Going beyond T2′ by ruling out fractions of an electron

Example 1: TiF⁻ with its Ti–F bond stretched to 3.75 Å (triplet), in 6-31G

TiF⁻, with its Ti–F bond stretched from 1.86 to 3.75 Å. Its nuclei are fixed at these points, in Å:
Ti 0 0 −1.089
F 0 0 2.661
We keep 12 electrons in 26 localized ROHF/6-31G orbitals of the triplet, and freeze 20 core electrons. They are 5 filled, 2 half filled, 3 empty valence and 16 outer.

H is the Hamiltonian in these orbitals, defined by its integrals rounded to doubles, and E₀ is its lowest triplet energy, in this finite basis and not the continuum. Energies are in millihartree, measured from the Hartree–Fock energy, rounded to −947.66671 hartree. Hartree–Fock means the solution that our iterations reach, which need not be the lowest. Bounds are proved, rounding errors included, and other numbers are only computed. The bounds are rounded outwards, and the windows between them come from the printed numbers, as do percentages. A solve can stop short of its optimum, usually by under 0.1 millihartree, so two solves of the same program can differ slightly.

A lower bound L comes from a semidefinite program that writes H − L as a sum of squares, plus terms that vanish at this electron number and spin. The P, Q and G conditions supply the squares O†O in which O is a sum of terms a_p a_q (P), of terms a†_p a†_q (Q), or of terms a†_p a_q and a constant (G). The T2′ condition supplies (C + u)†(C + u) + (C + v)(C + v)†, whose three-body parts cancel. Here C is a sum of cubic terms a†_p a_q a_r, and u and v are sums of single annihilators. We take the state with S_z = S, and use the terms of T2′ that change S_z by ½. The dual program minimizes the energy over one- and two-electron density matrices that give the vanishing terms a zero mean and no allowed square a negative one. No real state need have these relaxed density matrices.

An upper bound comes from a trial state, for which we try two or more choices of orbitals and starting point, suggested by a rough solve with T2′, and keep the most promising. Apart from the bound, we compute the state's second-order perturbation correction, from a random sample of its terms if there are too many to sum. After the rough solve, each solve starts near the trial state's density matrices or from an earlier solution, so a relaxed value that hardly affects the lower bound can stay too close to the trial state's.

A selected-CI trial state of about 1 million determinants in localized orbitals gives E₀ ≤ −206.0, and second-order perturbation theory would lower its energy by 0.12. P, Q and G give E₀ ≥ −256.7, so the window between the bounds is 50.7 wide. Adding T2′ gives E₀ ≥ −217.7, a window of 11.7. The rest of T2′, and the T1 condition, whose C is a sum of terms a_p a_q a_r, would together add 7.0.

To see what the relaxed density matrices of T2′ still get wrong, we recombine the orbitals into orthonormal ones that each lie on one atom. Outer orbitals lie beyond the valence shells.
number | orbital | occupation in the trial state | relaxed
1 | s(Ti) | 1.84 | 1.79
2 | s(F) | 1.99 | 1.99
3 | px(F) | 1.98 | 1.92
4 | py(F) | 1.98 | 1.92
5 | pz(F) | 1.96 | 1.90
6 | dxy(Ti) | 0.50 | 0.47
7 | dx²−y²(Ti) | 0.50 | 0.47
8 | dz²(Ti) | 0.01 | 0.34
9 | dyz(Ti) | 0.50 | 0.42
10 | dxz(Ti) | 0.50 | 0.42
11–22 | outer(Ti) | 0.19 | 0.30
23–26 | outer(F) | 0.06 | 0.07

The number N_A of electrons in any set A of these orbitals has integer eigenvalues, so (N_A − k)(N_A − k − 1) ≥ 0 for every integer k. If N_A has the mean k + f, with 0 ≤ f < 1, this says that its variance is at least f(1 − f). That is a condition on the two-electron density matrix, but P, Q, G and T2′ don't always imply it. Where it fails, we let X be the sum of the most violated of these operators, and bound H − μX, which lies below H for μ ≥ 0. The bound is concave in μ, and its slope is minus the relaxed mean of X. So the first slope limits the gain, and the best μ is where that mean changes sign. We round the largest possible gains up.

Each of up to four rounds tests one or more sets that hold all the orbitals of an atom or a fragment. Later rounds skip those that were far from violated, but always keep the tightest. Each round also runs a local search over all sets from 300 random starts, but we list and use the set that this finds only if it is violated by at least 0.01, and by 15% more than the others. We start at the μ whose largest possible gain is about 45% of the distance from the bound to the trial energy with its second-order correction, and choose up to five more from the results so far and the distance that is left.

Round 1.
set | mean and variance in the trial state | relaxed | relaxed variance − f(1 − f)
A1 = {1, 6–22}, on Ti | 4.037, 0.045 | 4.210, 0.071 | 0.071 − 0.210·0.790 = −0.095
Take X = (N_A1 − 4)(N_A1 − 5), whose relaxed mean is −0.095.
μ | largest possible gain | E₀ ≥ | gain | relaxed mean of N_A1 | of X
54 | 5.2 | −213.8 | 3.9 | 4.17 | −0.047
110 | 10.5 | −212.7 | 5.0 | 4.15 | 0.010
83 | 7.9 | −212.9 | 4.8 | 4.15 | −0.018
98 | 9.4 | −212.7 | 5.0 | 4.15 | −0.003
We keep μ = 98, which leaves a window of 6.7.

Round 2, keeping what we have subtracted so far.
set | mean and variance in the trial state | relaxed | relaxed variance − f(1 − f)
A1 | 4.037, 0.045 | 4.150, 0.125 | 0.125 − 0.150·0.850 = −0.002
A2 = {6–10, 18–22}, found by a search | 2.007, 0.020 | 2.058, 0.027 | 0.027 − 0.058·0.942 = −0.028
Take X = (N_A2 − 2)(N_A2 − 3), whose relaxed mean is −0.028.
μ | largest possible gain | E₀ ≥ | gain | relaxed mean of N_A2 | of X
110 | 3.1 | −294.9 | −82.2 | 0.16 | 5.624
95 | 2.7 | −232.2 | −19.5 | 1.17 | 1.981
84 | 2.4 | −218.5 | −5.8 | 1.73 | 0.627
72 | 2.1 | −214.6 | −1.9 | 1.96 | 0.160
51 | 1.5 | −213.0 | −0.3 | 2.01 | 0.039
26 | 0.8 | −212.4 | 0.3 | 2.03 | 0.005
We keep μ = 26, which leaves a window of 6.4.

Round 3, keeping what we have subtracted so far.
set | mean and variance in the trial state | relaxed | relaxed variance − f(1 − f)
A1 | 4.037, 0.045 | 4.135, 0.123 | 0.123 − 0.135·0.865 = 0.006
Too little violation is left in these sets to be worth another round.

So the best try gives E₀ ≥ −212.4, and these inequalities have closed 45% of the window that T2′ left. Using T1 and the rest of T2′ instead does better, and gives −210.7 ≤ E₀ ≤ −206.0. We haven't combined the two.

Example 2: SeF⁻ at 4.00 Å (triplet), in cc-pVDZ

The definitions and methods carry over from above, with every symbol now referring to this example.

SeF⁻, with its nuclei 4.00 Å apart along z. We keep 14 electrons in 26 localized ROHF/cc-pVDZ orbitals of the triplet, and freeze 30 core electrons. They are 6 filled, 2 half filled and 18 outer.

Energies are in millihartree, measured from the Hartree–Fock energy, rounded to −2499.16563 hartree.

A selected-CI trial state of about 1 million determinants in natural orbitals gives E₀ ≤ −289.4, and second-order perturbation theory would lower its energy by 1.1. P, Q and G give E₀ ≥ −412.7, so the window between the bounds is 123.3 wide. Adding T2′ gives E₀ ≥ −329.2, a window of 39.8. The rest of T2′, and the T1 condition, whose C is a sum of terms a_p a_q a_r, would together add 18.0.

To see what the relaxed density matrices of T2′ still get wrong, we recombine the orbitals into orthonormal ones that each lie on one atom.
number | orbital | occupation in the trial state | relaxed
1 | s(Se) | 1.97 | 1.97
2 | px(Se) | 1.96 | 1.67
3 | s(F) | 1.99 | 1.98
4 | py(F) | 1.97 | 1.79
5 | px(F) | 1.98 | 1.78
6 | pz(F) | 1.68 | 1.77
7 | py(Se) | 1.00 | 1.65
8 | pz(Se) | 1.28 | 1.17
9–17 | outer(Se) | 0.10 | 0.12
18–26 | outer(F) | 0.08 | 0.10

Round 1.
set | mean and variance in the trial state | relaxed | relaxed variance − f(1 − f)
A1 = {1, 2, 7–17}, on Se | 6.300, 0.211 | 6.575, 0.062 | 0.062 − 0.575·0.425 = −0.182
Take X = (N_A1 − 6)(N_A1 − 7), whose relaxed mean is −0.182.
μ | largest possible gain | E₀ ≥ | gain | relaxed mean of N_A1 | of X
95 | 17.3 | −313.4 | 15.8 | 6.59 | −0.147
190 | 34.6 | −302.3 | 26.9 | 6.59 | −0.075
320 | 58.3 | −355.7 | −26.5 | 7.65 | 1.494
280 | 51.0 | −311.9 | 17.3 | 7.24 | 0.662
260 | 47.4 | −303.4 | 25.8 | 6.94 | 0.245
240 | 43.7 | −300.9 | 28.3 | 6.74 | 0.056
We keep μ = 240, which leaves a window of 11.5.

Round 2, keeping what we have subtracted so far.
set | mean and variance in the trial state | relaxed | relaxed variance − f(1 − f)
A1 | 6.300, 0.211 | 6.740, 0.249 | 0.249 − 0.740·0.260 = 0.057
A2 = {3–5, 18–20, 22–26}, found by a search | 6.000, 0.009 | 5.492, 0.214 | 0.214 − 0.492·0.508 = −0.036
Take X = (N_A2 − 5)(N_A2 − 6), whose relaxed mean is −0.036.
μ | largest possible gain | E₀ ≥ | gain | relaxed mean of N_A2 | of X
130 | 4.7 | −417.8 | −116.9 | 4.02 | 1.987
70 | 2.6 | −306.7 | −5.8 | 4.76 | 1.008
62 | 2.3 | −302.2 | −1.3 | 5.39 | 0.264
50 | 1.8 | −300.8 | 0.1 | 5.61 | 0.063
33 | 1.2 | −300.2 | 0.7 | 5.62 | 0.003
We keep μ = 33, which leaves a window of 10.8.

Round 3, keeping what we have subtracted so far.
set | mean and variance in the trial state | relaxed | relaxed variance − f(1 − f)
A1 | 6.300, 0.211 | 6.673, 0.280 | 0.280 − 0.673·0.327 = 0.060
Too little violation is left in these sets to be worth another round.

So the best try gives −300.2 ≤ E₀ ≤ −289.4, and these inequalities have closed 73% of the window that T2′ left.

Example 3: NiF⁻ with its Ni–F bond stretched to 3.65 Å (triplet), in 6-31G*

The definitions and methods carry over from above, with every symbol now referring to this example.

NiF⁻, with its Ni–F bond stretched from 1.78 to 3.65 Å. Its nuclei are fixed at these points, in Å:
Ni 0 0 −0.888
F 0 0 2.762
We keep 18 electrons in 38 localized ROHF/6-31G* orbitals of the triplet, and freeze 20 core electrons. They are 8 filled, 2 half filled and 28 outer.

Energies are in millihartree, measured from the Hartree–Fock energy, rounded to −1605.98208 hartree.

A selected-CI trial state of about 1 million determinants in localized orbitals gives E₀ ≤ −359.8, and second-order perturbation theory would lower its energy by 2.4. P, Q and G give E₀ ≥ −480.5, so the window between the bounds is 120.7 wide. Adding T2′ gives E₀ ≥ −385.6, a window of 25.8. The rest of T2′, and the T1 condition, whose C is a sum of terms a_p a_q a_r, would together add 10.2.

To see what the relaxed density matrices of T2′ still get wrong, we recombine the orbitals into orthonormal ones that each lie on one atom.
number | orbital | occupation in the trial state | relaxed
1 | dδ(Ni) | 1.99 | 1.72
2 | dyz(Ni) | 1.99 | 1.70
3 | dxz(Ni) | 1.99 | 1.70
4 | s(Ni) | 1.89 | 1.85
5 | s(F) | 1.99 | 1.99
6 | px(F) | 1.98 | 1.90
7 | py(F) | 1.98 | 1.90
8 | pz(F) | 1.97 | 1.88
9 | dδ′(Ni) | 0.99 | 1.52
10 | dz²(Ni) | 0.99 | 1.46
11–29 | outer(Ni) | 0.18 | 0.31
30–38 | outer(F) | 0.08 | 0.09

Round 1.
set | mean and variance in the trial state | relaxed | relaxed variance − f(1 − f)
A1 = {1–4, 9–29}, on Ni | 10.016, 0.021 | 10.249, 0.047 | 0.047 − 0.249·0.751 = −0.140
Take X = (N_A1 − 10)(N_A1 − 11), whose relaxed mean is −0.140.
μ | largest possible gain | E₀ ≥ | gain | relaxed mean of N_A1 | of X
75 | 10.5 | −377.2 | 8.4 | 10.19 | −0.079
150 | 21.0 | −374.4 | 11.2 | 10.18 | 0.020
120 | 16.8 | −374.6 | 11.0 | 10.17 | −0.034
140 | 19.6 | −374.3 | 11.3 | 10.17 | −0.001
We keep μ = 140, which leaves a window of 14.5.

Round 2, keeping what we have subtracted so far.
set | mean and variance in the trial state | relaxed | relaxed variance − f(1 − f)
A1 | 10.016, 0.021 | 10.172, 0.141 | 0.141 − 0.172·0.828 = −0.001
A2 = {1–3, 9, 10, 18–29}, found by a search | 7.993, 0.010 | 8.073, 0.017 | 0.017 − 0.073·0.927 = −0.051
Take X = (N_A2 − 8)(N_A2 − 9), whose relaxed mean is −0.051.
μ | largest possible gain | E₀ ≥ | gain | relaxed mean of N_A2 | of X
110 | 5.7 | −377.5 | −3.2 | 7.92 | 0.194
74 | 3.8 | −374.0 | 0.3 | 7.98 | 0.049
38 | 2.0 | −373.2 | 1.1 | 8.02 | −0.001
We keep μ = 38, which leaves a window of 13.4.

Round 3, keeping what we have subtracted so far.
set | mean and variance in the trial state | relaxed | relaxed variance − f(1 − f)
A1 | 10.016, 0.021 | 10.138, 0.134 | 0.134 − 0.138·0.862 = 0.015
Too little violation is left in these sets to be worth another round.

So the best try gives −373.2 ≤ E₀ ≤ −359.8, and these inequalities have closed 48% of the window that T2′ left.

Example 4: the radical cation of difluoroacetylene with its C3–F4 bond stretched to 3.00 Å, in the valence orbitals of 6-31G

The definitions and methods carry over from above, with every symbol now referring to this example.

C₂F₂⁺, the radical cation of difluoroacetylene (SMILES FC#CF, with its heavy atoms numbered from the left), with its C3–F4 bond stretched from 1.23 to 3.00 Å. Its nuclei are fixed at these points, in Å:
F1 0 0 2.378
C2 0 0 1.147
C3 0 0 −0.086
F4 0 0 −3.086
We keep 21 electrons in 16 localized ROHF/6-31G valence orbitals of the doublet, freeze 8 core electrons and leave out everything beyond the span of the intrinsic atomic orbitals (built on a minimal ANO-RCC basis). They are 10 filled, 1 half filled and 5 empty valence.

H is the Hamiltonian in these orbitals, defined by its integrals rounded to doubles, and E₀ is its lowest doublet energy, in this finite basis and not the continuum. Energies are in millihartree, measured from the Hartree–Fock energy, rounded to −273.62930 hartree.

A selected-CI trial state of about 200,000 determinants in atom-centred orbitals gives E₀ ≤ −369.3, and second-order perturbation theory would lower its energy by less than 0.01. P, Q and G give E₀ ≥ −462.1, so the window between the bounds is 92.8 wide. Adding T2′ gives E₀ ≥ −400.1, a window of 30.8. The rest of T2′, and the T1 condition, whose C is a sum of terms a_p a_q a_r, would together add 2.4.

To see what the relaxed density matrices of T2′ still get wrong, we recombine the orbitals into orthonormal ones that each lie on one atom. An arrow gives the neighbour that a hybrid points to.
number | orbital | occupation in the trial state | relaxed
1 | sp(F1) | 1.99 | 1.99
2 | py(F1) | 1.74 | 1.84
3 | px(F1) | 1.91 | 1.84
4 | sp(F1→C2) | 1.30 | 1.30
5 | sp(C2→F1) | 0.71 | 0.71
6 | sp(C2→C3) | 1.05 | 1.05
7 | sp(C3→C2) | 0.93 | 0.93
8 | px(C2) | 1.06 | 0.88
9 | px(C3) | 1.03 | 0.88
10 | sp(C3→F4) | 1.02 | 1.03
11 | p(F4→C3) | 1.99 | 1.96
12 | s(F4) | 2.00 | 2.00
13 | py(F4) | 2.00 | 1.42
14 | px(F4) | 1.00 | 1.40
15 | py(C2) | 0.62 | 0.87
16 | py(C3) | 0.64 | 0.88

Round 1.
set | mean and variance in the trial state | relaxed | relaxed variance − f(1 − f)
A1 = {11–14}, on F4 | 6.994, 0.006 | 6.781, 0.002 | 0.002 − 0.781·0.219 = −0.169
A2 = {1–4}, on F1 | 6.940, 0.539 | 6.978, 0.522 | 0.522 − 0.978·0.022 = 0.500
A3 = {5, 6, 8, 15}, on C2 | 3.440, 1.184 | 3.509, 1.156 | 1.156 − 0.509·0.491 = 0.906
A4 = {7, 9, 10, 16}, on C3 | 3.625, 0.767 | 3.732, 0.745 | 0.745 − 0.732·0.268 = 0.549
Take X = (N_A1 − 6)(N_A1 − 7), whose relaxed mean is −0.169.
μ | largest possible gain | E₀ ≥ | gain | relaxed mean of N_A1 | of X
82 | 13.9 | −387.7 | 12.4 | 6.84 | −0.130
160 | 27.1 | −379.8 | 20.3 | 6.92 | −0.068
280 | 47.4 | −377.1 | 23.0 | 7.00 | 0.003
We keep μ = 280, which leaves a window of 7.8.

Round 2, keeping what we have subtracted so far.
set | mean and variance in the trial state | relaxed | relaxed variance − f(1 − f)
A1 | 6.994, 0.006 | 6.995, 0.007 | 0.007 − 0.995·0.005 = 0.002
A5 = {2, 15, 16}, found by a search | 3.005, 0.013 | 3.497, 0.222 | 0.222 − 0.497·0.503 = −0.028
Take X = (N_A5 − 3)(N_A5 − 4), whose relaxed mean is −0.028.
μ | largest possible gain | E₀ ≥ | gain | relaxed mean of N_A5 | of X
120 | 3.4 | −573.9 | −196.8 | 1.31 | 5.586
The next solve, at μ = 84, doesn't converge, so we try no other μ.
No try gains enough to keep, so we stop.
The best μ is smaller than any in the table, and could gain at most 3.4.

So the best try gives −377.1 ≤ E₀ ≤ −369.3, and these inequalities have closed 75% of the window that T2′ left.

Example 5: H₈⁻ on a square lattice with spacing 2.20 Å (doublet), in 6-31G

The definitions and methods carry over from above, with every symbol now referring to this example.

H₈⁻, on the sites (0,3), (1,0), (1,1), (1,2), (1,3), (1,4), (2,1), (2,2) of a square lattice with spacing 2.20 Å. Its nuclei are fixed at these points, in Å:
H1 −1.971 2.661 0
H2 −1.172 −4.25 0
H3 −0.72 −2.097 0
H4 −0.269 0.056 0
H5 0.182 2.21 0
H6 0.633 4.363 0
H7 1.433 −2.548 0
H8 1.884 −0.395 0
We keep all 9 electrons in 16 localized ROHF/6-31G orbitals of the doublet. They are 4 filled, 1 half filled, 3 empty valence and 8 outer.

H is the Hamiltonian in these orbitals, defined by its integrals rounded to doubles, and E₀ is its lowest doublet energy, in this finite basis and not the continuum. Energies are in millihartree, measured from the Hartree–Fock energy, rounded to −3.71793 hartree.

A selected-CI trial state of about 1 million determinants in atom-centred orbitals gives E₀ ≤ −306.4, and second-order perturbation theory would lower its energy by less than 0.01. P, Q and G give E₀ ≥ −359.5, so the window between the bounds is 53.1 wide. Adding T2′ gives E₀ ≥ −326.5, a window of 20.1. The rest of T2′, and the T1 condition, whose C is a sum of terms a_p a_q a_r, would together add 10.6.

To see what the relaxed density matrices of T2′ still get wrong, we recombine the orbitals into orthonormal ones that each lie on one atom. Outer orbitals lie beyond the valence shells.
number | orbital | occupation in the trial state | relaxed
1 | s(H1) | 1.06 | 1.09
2 | s(H2) | 1.11 | 1.12
3 | s(H3) | 1.10 | 1.13
4 | s(H4) | 1.27 | 1.12
5 | s(H5) | 1.14 | 1.14
6 | s(H6) | 1.13 | 1.14
7 | s(H7) | 1.07 | 1.10
8 | s(H8) | 1.07 | 1.09
9 | outer(H1) | 0.00 | 0.00
10 | outer(H2) | 0.01 | 0.01
11 | outer(H3) | 0.01 | 0.01
12 | outer(H4) | 0.01 | 0.01
13 | outer(H5) | 0.01 | 0.01
14 | outer(H6) | 0.01 | 0.01
15 | outer(H7) | 0.01 | 0.01
16 | outer(H8) | 0.01 | 0.01

Round 1.
set | mean and variance in the trial state | relaxed | relaxed variance − f(1 − f)
A1 = {1, 9}, on H1 | 1.063, 0.068 | 1.090, 0.097 | 0.097 − 0.090·0.910 = 0.015
A2 = {2, 10}, on H2 | 1.115, 0.137 | 1.130, 0.146 | 0.146 − 0.130·0.870 = 0.033
A3 = {3, 11}, on H3 | 1.102, 0.209 | 1.142, 0.215 | 0.215 − 0.142·0.858 = 0.093
A4 = {4, 12}, on H4 | 1.280, 0.273 | 1.130, 0.187 | 0.187 − 0.130·0.870 = 0.074
A5 = {5, 13}, on H5 | 1.143, 0.243 | 1.154, 0.231 | 0.231 − 0.154·0.846 = 0.101
A6 = {6, 14}, on H6 | 1.138, 0.150 | 1.144, 0.156 | 0.156 − 0.144·0.856 = 0.033
A7 = {7, 15}, on H7 | 1.078, 0.120 | 1.113, 0.148 | 0.148 − 0.113·0.887 = 0.048
A8 = {8, 16}, on H8 | 1.081, 0.141 | 1.097, 0.141 | 0.141 − 0.097·0.903 = 0.053
A9 = {1, 5, 6, 9, 13, 14}, found by a search | 3.344, 0.241 | 3.388, 0.101 | 0.101 − 0.388·0.612 = −0.136
Take X = (N_A9 − 3)(N_A9 − 4), whose relaxed mean is −0.136.
μ | largest possible gain | E₀ ≥ | gain | relaxed mean of N_A9 | of X
66 | 9.0 | −321.2 | 5.3 | 3.30 | −0.012
79 | 10.8 | −321.2 | 5.3 | 3.29 | 0.009
We keep μ = 79, which leaves a window of 14.8.

Round 2, keeping what we have subtracted so far.
set | mean and variance in the trial state | relaxed | relaxed variance − f(1 − f)
A1 | 1.063, 0.068 | 1.064, 0.073 | 0.073 − 0.064·0.936 = 0.013
A2 | 1.115, 0.137 | 1.157, 0.165 | 0.165 − 0.157·0.843 = 0.033
A3 | 1.102, 0.209 | 1.139, 0.216 | 0.216 − 0.139·0.861 = 0.096
A4 | 1.280, 0.273 | 1.196, 0.234 | 0.234 − 0.196·0.804 = 0.076
A5 | 1.143, 0.243 | 1.126, 0.225 | 0.225 − 0.126·0.874 = 0.115
A6 | 1.138, 0.150 | 1.095, 0.118 | 0.118 − 0.095·0.905 = 0.032
A7 | 1.078, 0.120 | 1.112, 0.147 | 0.147 − 0.112·0.888 = 0.048
A8 | 1.081, 0.141 | 1.111, 0.152 | 0.152 − 0.111·0.889 = 0.053
A10 = {2, 3, 7, 10, 11, 16}, found by a search | 3.296, 0.258 | 3.408, 0.151 | 0.151 − 0.408·0.592 = −0.091
Take X = (N_A10 − 3)(N_A10 − 4), whose relaxed mean is −0.091.
μ | largest possible gain | E₀ ≥ | gain | relaxed mean of N_A10 | of X
73 | 6.7 | −320.8 | 0.4 | 3.35 | 0.140
46 | 4.2 | −319.0 | 2.2 | 3.37 | 0.010
26 | 2.4 | −319.4 | 1.8 | 3.39 | −0.042
We keep μ = 46, which leaves a window of 12.6.

Round 3, keeping what we have subtracted so far.
set | mean and variance in the trial state | relaxed | relaxed variance − f(1 − f)
A1 | 1.063, 0.068 | 1.068, 0.077 | 0.077 − 0.068·0.932 = 0.014
A2 | 1.115, 0.137 | 1.132, 0.147 | 0.147 − 0.132·0.868 = 0.032
A3 | 1.102, 0.209 | 1.124, 0.211 | 0.211 − 0.124·0.876 = 0.102
A4 | 1.280, 0.273 | 1.209, 0.243 | 0.243 − 0.209·0.791 = 0.078
A5 | 1.143, 0.243 | 1.128, 0.227 | 0.227 − 0.128·0.872 = 0.115
A6 | 1.138, 0.150 | 1.106, 0.126 | 0.126 − 0.106·0.894 = 0.031
A7 | 1.078, 0.120 | 1.113, 0.154 | 0.154 − 0.113·0.887 = 0.054
A8 | 1.081, 0.141 | 1.120, 0.163 | 0.163 − 0.120·0.880 = 0.057
A11 = {1, 4–6, 9, 12–14}, found by a search | 4.624, 0.261 | 4.511, 0.215 | 0.215 − 0.511·0.489 = −0.035
Take X = (N_A11 − 4)(N_A11 − 5), whose relaxed mean is −0.035.
μ | largest possible gain | E₀ ≥ | gain | relaxed mean of N_A11 | of X
160 | 5.6 | −1089.0 | −770.0 | 0.91 | 13.976
100 | 3.5 | −385.5 | −66.5 | 3.95 | 4.887
86 | 3.1 | −354.0 | −35.0 | 4.49 | 1.315
58 | 2.1 | −327.0 | −8.0 | 4.49 | 0.596
42 | 1.5 | −320.8 | −1.8 | 4.50 | 0.209
29 | 1.1 | −319.1 | −0.1 | 4.51 | 0.068
No try gains enough to keep, so we stop.
The best μ is smaller than any of these, and could gain at most 1.1.

So the best try gives E₀ ≥ −319.0, and these inequalities have closed 37% of the window that T2′ left. Using T1 and the rest of T2′ instead does better, and gives −315.9 ≤ E₀ ≤ −306.4. We haven't combined the two.

Example 6: MnC⁺ at 4.95 Å (septet), in 6-31G

The definitions and methods carry over from above, with every symbol now referring to this example.

MnC⁺, with its nuclei 4.95 Å apart along z. We keep 10 electrons in 26 localized ROHF/6-31G orbitals of the septet, and freeze 20 core electrons. They are 2 filled, 6 half filled, 2 empty valence and 16 outer.

H is the Hamiltonian in these orbitals, defined by its integrals rounded to doubles, and E₀ is its lowest septet energy, in this finite basis and not the continuum. Energies are in millihartree, measured from the Hartree–Fock energy, rounded to −1187.08821 hartree.

A selected-CI trial state of about 200,000 determinants in localized orbitals gives E₀ ≤ −162.3, and second-order perturbation theory would lower its energy by less than 0.01. P, Q and G give E₀ ≥ −199.5, so the window between the bounds is 37.2 wide. Adding T2′ gives E₀ ≥ −169.1, a window of 6.8. The rest of T2′, and the T1 condition, whose C is a sum of terms a_p a_q a_r, would together add 2.2.

To see what the relaxed density matrices of T2′ still get wrong, we recombine the orbitals into orthonormal ones that each lie on one atom. Outer orbitals lie beyond the valence shells.
number | orbital | occupation in the trial state | relaxed
1 | s(C) | 1.94 | 1.91
2 | px(C) | 0.04 | 0.57
3 | dyz(Mn) | 1.00 | 1.00
4 | dxy(Mn) | 1.00 | 1.00
5 | dz²(Mn) | 1.00 | 1.00
6 | dxz(Mn) | 1.00 | 1.00
7 | dx²−y²(Mn) | 1.00 | 1.01
8 | s(Mn) | 1.00 | 1.03
9 | pz(C) | 0.99 | 0.86
10 | py(C) | 0.99 | 0.56
11–22 | outer(Mn) | 0.02 | 0.03
23–26 | outer(C) | 0.02 | 0.03

Round 1.
set | mean and variance in the trial state | relaxed | relaxed variance − f(1 − f)
A1 = {3–8, 11–22}, on Mn | 6.005, 0.005 | 6.077, 0.007 | 0.007 − 0.077·0.923 = −0.064
Take X = (N_A1 − 6)(N_A1 − 7), whose relaxed mean is −0.064.
μ | largest possible gain | E₀ ≥ | gain | relaxed mean of N_A1 | of X
47 | 3.1 | −167.0 | 2.1 | 6.03 | −0.025
86 | 5.6 | −166.4 | 2.7 | 6.01 | −0.003
100 | 6.4 | −166.3 | 2.8 | 6.01 | 0.000
We keep μ = 100, which leaves a window of 4.0.

Round 2, keeping what we have subtracted so far.
set | mean and variance in the trial state | relaxed | relaxed variance − f(1 − f)
A1 | 6.005, 0.005 | 6.005, 0.006 | 0.006 − 0.005·0.995 = 0.001
Too little violation is left in these sets to be worth another round.

So the best try gives −166.3 ≤ E₀ ≤ −162.3, and these inequalities have closed 41% of the window that T2′ left.